Stability against breakup of charges (−2, −2, +2, +3) of masses (5, 5, 1.5, 1)

Four point charges move in continuous three-dimensional space, with H = Σ pᵢ²/2mᵢ + Σᵢ<ⱼ qᵢqⱼ/rᵢⱼ and ħ = 1. Particles 1 to 4 have charges −2, −2, +2, +3 and masses 5, 5, 1.5, 1. E is the bottom of the spectrum, at zero total momentum, with identical particles symmetric in space. Labels such as 13 name groups of particles. Is there a bound state, and by how much?

All bounds are rounded outwards (lower ones down, upper ones up), with T and the required −V rounded up. Percentages come from the printed numbers and, except the first trial function's, are rounded down.

By the HVZ theorem the continuum starts at the lowest breakup into two fragments. A trial energy proves binding only against lower bounds on those. A fragment with no attraction counts as 0, and a pair with attraction −g/r and ν = 1/mᵢ + 1/mⱼ has −g²/(2ν). Triples are bounded below by a verified local energy (Barta) or by their pairs. Upper bounds come from Gaussians or from their own breakups. Rounded outwards:
13, 23: g = 4, ν = 13/15, energy [−9.2308, −9.2307]
14, 24: g = 6, ν = 1.2, energy −15
123: [−9.9174, −9.8783], at least 7.0% below its pair 13
124: [−20.8386, −20.7963], at least 38% below its pair 14
134, 234: [−15.0208, −15.0000], not shown to be below its pair 14

The breakups, up to symmetry, are:
fragments | their charges | energy
13 + 24 | 0, +1 | [−24.2308, −24.2307]
124 + 3 | −1, +2 | [−20.8386, −20.7963]
134 + 2 | +3, −2 | [−15.0208, −15.0000]
123 + 4 | −2, +3 | [−9.9174, −9.8783]
12 + 34 | −4, +5 | 0
The lowest is 13 + 24.

A first trial function is exp(−Σ aᵢⱼrᵢⱼ²), with a₁₃ = a₂₃ = 1.8, a₁₄ = a₂₄ = 3.6 and the rest zero. Its kinetic energy is (3/2)Σaν ≈ (3/2)(2 × 1.8 × 13/15 + 2 × 3.6 × 1.2) ≈ 17.64. Each ⟨1/r⟩ is √(8/(πΩ)), where Ω is the pair's resistance in a network of conductances aᵢⱼ: Ω₁₂ = 0.3704, Ω₁₃ = Ω₂₃ = 0.3704, Ω₁₄ = Ω₂₄ = 0.2315, Ω₃₄ = 0.4167. The potential energy is 4 × 2.622 − 8 × 2.622 − 12 × 3.317 + 6 × 2.472 ≈ −35.46. The total, about −17.82, is 26% short of −24.2308.

Sums of such Gaussians, symmetrized and with every aᵢⱼ locally optimized as a random search adds terms, under a growing cap on their widths, give in ball arithmetic the upper bounds U. Margins are relative, and rounded down.
Gaussians | U | margin below −24.2308 | seconds
1 | −21.06 | −13.1% | 0.02
3 | −24.31 | 0.326% | 0.07
8 | −25.59 | 5.60% | 0.2
20 | −25.9422 | 7.06% | 0.8
60 | −26.0166 | 7.36% | 2.6
200 | −26.0225 | 7.39% | 13

U first passes −24.2308 with three Gaussians. The system is bound, by at least 1.79. A separate splitting of H into triples gives E ≥ −30.619, so the binding energy is at most 6.39.

In the last trial state (⟨1/r⟩ is rounded so as to raise the energy, and ⟨r⟩ is uncertified):
pairs | qᵢqⱼ | ⟨1/r⟩ | ⟨r⟩ | ⟨r⟩ of the pair alone
12 | +4 | 2.7998 | 0.445 | –
13, 23 | −4 | 3.4220 | 0.446 | 0.325
14, 24 | −6 | 4.1047 | 0.377 | 0.300
34 | +6 | 2.2316 | 0.576 | –
Its potential energy is thus V ≤ −52.043, and its kinetic energy is found to be T ≤ 14.340/m₁ + 14.340/m₂ + 9.2256/m₃ + 14.137/m₄. For other masses the same state, best dilated, gives E ≤ −V²/(4T). That proves binding if it's below each breakup whose fragments don't have opposite charges, since a 1/r tail binds any that do. For example:
change | T | E ≤ | those breakups ≥ | verdict
m₁ × 0.8 | 26.741 | −25.321 | −23.728 (13 + 24) | bound
m₁ × 1.25 | 25.450 | −26.605 | −24.749 (14 + 23) | bound
m₃ × 0.8 | 27.561 | −24.567 | −22.742 (13 + 24) | bound
m₃ × 1.25 | 24.794 | −27.309 | −25.910 (13 + 24) | bound
m₄ × 0.8 | 29.558 | −22.908 | −21.645 (13 + 24) | bound
m₄ × 1.25 | 23.196 | −29.191 | −27.231 (13 + 24) | bound
m₁ and m₂ × 0.8 | 27.458 | −24.660 | −23.128 (13 + 24) | bound
m₁ and m₂ × 1.25 | 24.877 | −27.218 | −25.195 (13 + 24) | bound
At the original masses it's enough that −V ≥ 50.223 > √(4 × 26.024 × 24.2308). The repulsions add up to at most 24.59 and can only raise thresholds, so they could all be 7.4% stronger.

Suppose that only one level of the trial state's symmetry lay below ρ = −24.2308, which isn't proved. With the state's variance of 14.2 and ρ − U ≥ 1.79, Temple's inequality would give E ≥ −26.02253 − 14.2/1.79 ≥ −33.96, no better than −30.619. A further calculation, which weights the residual by the inverse kinetic energy (Lehmann and Goerisch), would give −26.02974. Without the hypothesis, this shows only that some level lies between that value and ρ.